Temple and Lehmann bounds for the Gaussian-screened Coulomb potential in the s wave

In the continuum in three dimensions, H = −½∇² + V(r) in atomic units, with V(r) = −e^(−0.02r²)/r. Bound the lowest level E with ℓ = 0, using N-term polynomials in r times r e^(−r) or in r² times r e^(−0.3r²) as reduced radial functions. Errors are relative to the binding energy.

Bounds are rounded outwards (lower ones down, upper ones up), and Temple's parameter ρ is rounded down. Errors and the gap come from the printed numbers.

Temple's bound, E ≥ ⟨H⟩ − σ²/(ρ − ⟨H⟩) with σ² = ⟨H²⟩ − ⟨H⟩², follows from (H − E)(H − ρ) ≥ 0. It needs a ρ above ⟨H⟩ and no higher than the rest of this sector's spectrum. Interval arithmetic shows V ≥ −1/r. That Coulomb potential, a constant plus ½[−b/r] with b = 2, adds ½[−b²/(2n + 2)²] to that constant for n nodes. It therefore has its second level at ½[−(2/4)²] ≈ −0.1250, so take ρ = −0.125. For reference, node counting gives −0.471803407 < E < −0.471803406. The tables give the N-term Ritz upper bound, that state's variance and Temple bound, and Lehmann's lower bound. Brackets give errors from the middle of the node count's interval.

For u = r e^(−r), Hu/u = 1/r − 0.5 − e^(−0.02r²)/r. ⟨1/r⟩ = 1 and ⟨e^(−0.02r²)/r⟩ ≈ 0.9714035, so ⟨H⟩ ≈ −0.4714035. The square is 1/r² − 1/r + 0.25 − 2e^(−0.02r²)/r² + e^(−0.02r²)/r + e^(−0.04r²)/r², so ⟨H²⟩ ≈ 2.00000000 − 1.00000000 + 0.25000000 − 3.96114386 + 0.97140353 + 1.96218861 ≈ 0.2224483 and σ² ≈ 0.0002270. Temple subtracts 0.0002270/0.3464 ≈ 0.0006553.
With u normalized and ru added, the matrices of 1, H and H² are S ≈ [[1, 1.5], [1.5, 3]], H ≈ [[−0.471404, −0.694122], [−0.694122, −0.864085]] and G ≈ [[0.222448, 0.330768], [0.330768, 1.17565]]. From the unrounded entries, Ritz's equation is λ² + 0.26124054λ − 0.099296333 ≈ 0. Lehmann's bound, the best Temple bound in the span, is the root below ρ of det(G − ρH − λ(H − ρS)), here λ² − 2.3219208λ − 1.3186534 ≈ 0.
N | Ritz | its σ² | its Temple bound | Lehmann
1 | −0.47140 (0.086%) | 0.000227 | −0.47206 (0.054%) | −0.47206 (0.054%)
2 | −0.471733 (0.015%) | 0.000397 | −0.4729 (0.23%) | −0.47198 (0.037%)
3 | −0.4718001 (0.00070%) | 0.0000166 | −0.471848 (0.0095%) | −0.4718088 (0.0011%)
4 | −0.4718033971 (2.0×10⁻⁶%) | 1.59×10⁻⁷ | −0.47180386 (0.000096%) | −0.47180353 (0.000026%)
At N = 4, the Ritz state's innermost 1% of probability carries 85% of σ², and its outermost 1% carries 2%. The node count's ρ = −0.049 would take Lehmann's bound to −0.471803475 (0.000015%).

For u = r e^(−0.3r²), Hu/u = 0.9 − 0.18r² − e^(−0.02r²)/r. ⟨r²⟩ = 5/2 = 2.5 and ⟨e^(−0.02r²)/r⟩ = 12√15/(31√π) ≈ 0.845844, so ⟨H⟩ ≈ −0.395844. The square is 0.81 − 0.324r² + 0.0324r⁴ − 1.8e^(−0.02r²)/r + 0.36r e^(−0.02r²) + e^(−0.04r²)/r², so ⟨H²⟩ ≈ 0.810000 − 0.810000 + 0.337500 − 1.522519 + 0.491135 + 1.161895 ≈ 0.46801 and σ² ≈ 0.31132. Temple subtracts 0.31132/0.27084 ≈ 1.149.
Adding r²u gives S ≈ [[1, 2.5], [2.5, 10.4167]], H ≈ [[−0.395844, −0.989264], [−0.989264, −0.963353]] and G ≈ [[0.468011, 0.655526], [0.655526, 3.01112]]. From the unrounded entries, Ritz's equation is λ² + 0.0336973λ − 0.143354 ≈ 0. Lehmann's is λ² + 0.143224λ − 1.68615 ≈ 0.
N | Ritz | its σ² | its Temple bound | Lehmann
1 | −0.395 (16%) | 0.311 | −1.55 (229%) | −1.55 (229%)
2 | −0.395 (16%) | 0.311 | −1.55 (229%) | −1.373 (191%)
3 | −0.4384 (7.1%) | 0.2955 | −1.382 (193%) | −1.060 (125%)
4 | −0.4406 (6.6%) | 0.3077 | −1.416 (200%) | −1.027 (118%)
6 | −0.4528 (4.0%) | 0.3057 | −1.386 (194%) | −0.920 (95%)
8 | −0.458 (2.9%) | 0.300 | −1.359 (188%) | −0.869 (84%)
At N = 8 (60 ms), the Ritz state's innermost 1% of probability carries 82% of σ², and its outermost 1% carries 1%.

With ρ = −0.125, the tables give at best −0.47180353 ≤ E ≤ −0.4718033971, a gap of 0.000028%.